The Kr–F midpoint density in KrF⁺ from density matrices under an energy cap

KrF⁺ has a bond of 1.74 Å, with z pointing from Kr to F. Ĥ is the Coulomb Hamiltonian of 10 electrons (34 more are frozen) in 8 orbitals: 4π⁴ 10σ² 5π⁴ of Hartree–Fock (RHF) in cc-pVTZ, and the span of their 3 most occupied MP2 natural virtuals. Its rounded integrals define a finite-basis problem, not the continuum one. Energies are in mEh, with totals counted from E(RHF) = −2850.958 Eh. The Fock levels are 4π −1054 (84% on F), 10σ −1020 (53% on F), 5π −877 (84% on Kr), 11σ −195 (53% on Kr) and 6π 712. Percentages are uncertified weights of orbitals on atoms and, below, of vectors in excitations i → a of the RHF determinant (only the largest are listed).

ψ is the lowest of 326 ¹A₁ states (in C₂v), and A is the Kr–F midpoint density, the density of all electrons halfway between those nuclei (in a₀⁻³). Operators are projected on these states. Enclose ⟨A⟩ in ψ by semidefinite programs over the 337 elements of the one- and two-electron density matrices, given the electron number N, the spin S and an upper bound U on the energy. Bounds are rounded outwards. Widths are taken from the printed bounds; other table entries, intermediate steps and diagnostics use unrounded values.

The one-electron matrix of A has the rounded eigenvalues 0 (×7), 0.0676, and the frozen electrons add 0.0892. Filling the unrounded ones from either end with 5 pairs gives A₋ = 0.089 ≤ A ≤ A₊ = 0.225. Every state has ⟨O†O⟩ ≥ 0 for O ~ aa (D), a†a† (Q) and a†a (G), and ⟨O†O + OO†⟩ ≥ 0 for aaa (T1) and a†aa (T2). For O ~ a†a that keep its spin and spatial symmetry, the eigenstate ψ also obeys 7 Brillouin equations ⟨[Ĥ, O]⟩ = 0 (B) and, being the lowest, stability, ⟨[O†, [Ĥ, O]]⟩ ≥ 0 (St). So ⟨A⟩ lies between the extremes of A over all density matrices that pass these tests and have ⟨Ĥ⟩ ≤ U; no gap is needed. With U = −97.95, from full CI, verified dual solutions give these intervals, whose widths are in units of 0.00430, the distance from RHF's 0.21008 to the uncertified true 0.20578:
conditions | largest block | seconds | energy ≥ | ⟨A⟩ | width
D and occupations ≤ 2 | 15 | 0.28 | −8240 | [0.089, 0.225] | 32
DQ | 15 | 0.47 | −514 | [0.145, 0.225] | 19
DQG | 22 | 1.1 | −105.3 | [0.199, 0.212] | 3.0
DQG + B | 22 | 1.2 | −105.3 | [0.2020, 0.2083] | 1.5
DQG + T1 + T2 | 144 | 30 | −98.22 | [0.2045, 0.2070] | 0.58
DQG + T1 + T2 + B | 144 | 29 | −98.22 | [0.2051, 0.2063] | 0.28

B removes 52% of the DQG width. It cannot raise the energy bound, since the relaxed set is closed under orbital rotations. T1 and T2 take the distance from that bound to U from 7.35 to 0.27, for which a square-root law predicts a width of 0.013×√(0.27/7.35) ≈ 0.0025; it is 0.0025. Keeping occupations between 0 and 2, DQG + B gives [0.2013, 0.2086] without D, [0.198, 0.212] without Q and [0.145, 0.225] without G.

On states of this N and S, with the squares O†O sorted by O's spin, the DQG certificates read, with rounded multipliers, A − 0.199 ⪰ 0.000460(U − Ĥ) + squares, whose mean in ψ includes 66% from singlet G, 14% from triplet G and 11% from singlet Q; and 0.212 − A ⪰ 0.000364(U − Ĥ) + squares, whose mean in ψ includes 70% from singlet G, 16% from triplet G and 8.2% from singlet Q. DQG's extreme one-electron density matrices (uncertified) differ most in:
element | of A | at the minimum | in ψ | at the maximum
10σ–11σ | 0.0207 | −0.130 | −0.023 | 0.096
10σ | 0.0604 | 1.898 | 1.936 | 1.950
11σ | 0.0071 | 0.114 | 0.067 | 0.068
5π–6π | 0 | 0.019 | 0.002 | −0.019
The minimum has |⟨[Ĥ, O]⟩| = 190 for the rotation of 10σ into 11σ, and a violated doublet T2 condition, led by a†(11σ) a(10σ) a(6π). The maximum has |⟨[Ĥ, O]⟩| = 190 for the rotation of 10σ into 11σ, and a violated doublet T2 condition, led by a†(6π) a(6π) a(5π).

Looser caps give these intervals, beside the extremes over genuine states under the same cap:
cap U | all ¹A₁ states (uncertified) | DQG | DQG + B | DQG + B + St
none | – | [0.089, 0.225] | [0.089, 0.225] | [0.089, 0.225]
0 (RHF) | [0.179, 0.222] | [0.178, 0.223] | [0.185, 0.215] | [0.185, 0.215]
−93.8 (CISD) | [0.2010, 0.2102] | [0.197, 0.213] | [0.2009, 0.2088] | [0.2009, 0.2088]
−97.95 (full CI) | [0.20561, 0.20595] | [0.199, 0.212] | [0.2020, 0.2083] | [0.2020, 0.2083]

Under the RHF cap, DQG + B gives a narrower interval than perfect knowledge of which density matrices belong to states would. The RHF value, 0.21008, is first excluded by DQG + B, and DQG + T1 + T2 + B proves that correlation in this space lowers ⟨A⟩ by 0.0037 to 0.0050 a₀⁻³.